Ground-state bootstrap of coupled anharmonic modes

On the whole of ℝ³, with ħ = 1, H = ½(p_x² + p_y² + p_z²) + V and
  V = 0.5x² + 0.1x⁴ − y² + 0.25y⁴ + 0.5z² + z⁴ + 0.5x²z² − 0.25xz³ − 0.1yz³.
Bound the ground energy E₀ on both sides.

Bounds, including derived ones, are rounded outwards (lower ones down, upper ones up). Widths and growth factors come from the printed numbers, and keep two significant digits.

The ground state is invariant under (x, y, z) → (−x, −y, −z). The partial derivatives of V are
  V_x = 0.4x³ + xz² − 0.25z³ + x
  V_y = y³ − 0.1z³ − 2y
  V_z = x²z − 0.75xz² − 0.3yz² + 4z³ + z
Stationarity, ⟨[H, O]⟩ = 0, gives
  O = xp_x: ⟨p_x²⟩ = 0.4⟨x⁴⟩ + ⟨x²z²⟩ − 0.25⟨xz³⟩ + ⟨x²⟩
  O = yp_y: ⟨p_y²⟩ = ⟨y⁴⟩ − 0.1⟨yz³⟩ − 2⟨y²⟩
  O = zp_z: ⟨p_z²⟩ = ⟨x²z²⟩ − 0.75⟨xz³⟩ − 0.3⟨yz³⟩ + 4⟨z⁴⟩ + ⟨z²⟩
  O = xp_y − yp_x: −0.4⟨x³y⟩ + ⟨xy³⟩ − ⟨xyz²⟩ − 0.1⟨xz³⟩ + 0.25⟨yz³⟩ − 3⟨xy⟩ = 0
  O = xp_z − zp_x: 0.6⟨x³z⟩ − 0.75⟨x²z²⟩ − 0.3⟨xyz²⟩ + 3⟨xz³⟩ + 0.25⟨z⁴⟩ = 0
So E₀ = ⟨ε⟩, with ε = 0.3x⁴ + 1.5x²z² − 0.75xz³ + 0.75y⁴ − 0.3yz³ + 3z⁴ + x² − 2y² + z².

Every state has ⟨O†O⟩ ≥ 0, and the ground state also has ⟨O†[H, O]⟩ ≥ 0, as O cannot lower its energy. For O = ∂_x + W, with a polynomial W, these are ⟨P⟩ ≥ 0 and ⟨N⟩ ≥ 0, where
  P = xV_x + W² − W_x, N = ½V_xx − 2WV_x + 0.5|∇W|², and likewise in the other variables.

From below:
  O = ∂_x + 1.2x: P₁ = 0.4x⁴ + x²z² − 0.25xz³ + 2.44x² − 1.2
  O = ∂_y + 0.2y: P₂ = y⁴ − 0.1yz³ − 1.96y² − 0.2
  O = ∂_z + 1.6z: P₃ = x²z² − 0.75xz³ − 0.3yz³ + 4z⁴ + 3.56z² − 1.6
  ε − 0.5P₁ − 0.5P₂ − 0.5P₃ = 0.1x⁴ + 0.5x²z² − 0.25xz³ + 0.25y⁴ − 0.1yz³ + z⁴ − 0.22x² − 1.02y² − 0.78z² + 1.5
This equals 0.2 + vᵀGv, where the positive pivots of G's Gaussian elimination show that it is a sum of squares:
  v = (z², yz, y², xz, x², 1), G = [1, −0.05, −0.01, −0.125, 0.17, −0.39; −0.05, 0.02, 0, 0, 0, 0; −0.01, 0, 0.25, 0, 0, −0.51; −0.125, 0, 0, 0.16, 0, 0; 0.17, 0, 0, 0, 0.1, −0.11; −0.39, 0, −0.51, 0, −0.11, 1.3], pivots ≈ 1.0, 0.018, 0.25, 0.14, 0.063, 0.036
Hence E₀ ≥ 0.2.

From above:
  O = ∂_x + 1.4x: N₄ = −1.12x⁴ − 2.8x²z² + 0.7xz³ − 2.2x² + 0.5z² + 1.48
  O = ∂_y + 1.1y: N₅ = −2.2y⁴ + 0.22yz³ + 5.9y² − 0.395
  O = ∂_z + 2.5z: N₆ = −5x²z² + 3.75xz³ + 1.5yz³ − 20z⁴ + 0.5x² − 0.75xz − 0.3yz + z² + 3.625
  −ε − 0.367N₄ − 0.344N₅ − 0.217N₆ = 0.11104x⁴ + 0.6126x²z² − 0.32065xz³ + 0.0068y⁴ − 0.10118yz³ + 1.34z⁴ − 0.3011x² + 0.16275xz − 0.0296y² + 0.0651yz − 1.4005z² − 1.193905
This equals −1.63 + vᵀGv:
  v = (z², yz, y², xz, x², 1), G = [1.34, −0.05059, −0.007, −0.160325, 0.27, −0.70025; −0.05059, 0.014, 0, 0, 0, 0.03255; −0.007, 0, 0.0068, 0, 0, −0.0148; −0.160325, 0, 0, 0.0726, 0, 0.081375; 0.27, 0, 0, 0, 0.11104, −0.15055; −0.70025, 0.03255, −0.0148, 0.081375, −0.15055, 0.436095], pivots ≈ 1.3, 0.012, 0.0068, 0.050, 0.019, 0.013
Hence E₀ ≤ 1.63.

Give weight 1 to x, y and z and weight 2 to each momentum. Both conditions, for all O up to a total weight, and stationarity, for products of two such O, form a semidefinite program in the moments. Its least and greatest ⟨H⟩ bound E₀, and its duals are checked exactly. The width between the bounds is relative to the zero-point energy, E₀ − min V ≈ 2.11.

constraints | free moments | lower | upper | width | seconds
⟨V⟩ with position moments only | 21 | −1.0001 | none | — | 0.03
weight 2, without ⟨O†[H, O]⟩ ≥ 0 | 18 | 0.29 | none | — | 0.04
weight 2 (13 operators) | 18 | 0.29 | 1.57 | 0.61 | 0.06
weight 3 (32 operators) | 52 | 1.062 | 1.31 | 0.12 | 0.4
weight 4 (71 operators) | 109 | 1.11029 | 1.202 | 0.043 | 4
weight 5 (140 operators) | 225 | 1.111031 | 1.1187 | 0.0036 | 78

Trial states give E₀ ≤ 1.1136 (Hartree product) and E₀ ≤ 1.111049 (34 oscillator states a variable).

With constraints left out at weight 4, each bound's distance from the opposite end of the best interval, [1.111031, 1.111049], grows by the factor in brackets:

restriction | lower | upper
momenta appear in no product | 1.034 (×100) | 1.56 (×4.9)
no O above weight 2 mixes variables | 1.1065 (×6.0) | 1.22 (×1.2)
⟨O†O⟩ only without momenta | 0.59 (×690) | 1.23 (×1.3)
⟨O†O⟩ only to weight 3 | 1.062 (×65) | 1.209 (×1.1)

The same constraints bound other means. The further columns are uncertified.

mean of | certified at weight 4 | a loose optimum at weight 2, without ⟨O†[H, O]⟩ ≥ 0 | Hartree product state
x² | [0.38626, 0.38635] | 0.4150 | 0.38
y² | [1.06, 1.41] | 2.06 | 1.21
z² | [0.24852, 0.24894] | 0.31 | 0.25
xz | [0.008751, 0.008812] | 0.0075 | 0 within 10⁻⁴
yz | [0.0143, 0.0212] | 0.023 | 0 within 10⁻⁴
x⁴ | [0.43187, 0.43214] | 0.2301 | 0.43
p_x² | [0.64974, 0.64984] | 0.60 | 0.65

The loose optimum has ⟨x⁴⟩/⟨x²⟩² = 1.34, while the true ratio is in [2.893, 2.897]. O = y + 0.02z has zero mean, ⟨O[H, O]⟩ ≤ 0.5003 and ⟨O²⟩ ≥ 1.0656, so E₁ − E₀ ≤ 0.470 (diagonalization gives 0.345). The variance of y is at least 1.06, so the dipole sum rule makes its polarizability at least 4 × 1.06² ≥ 4.494.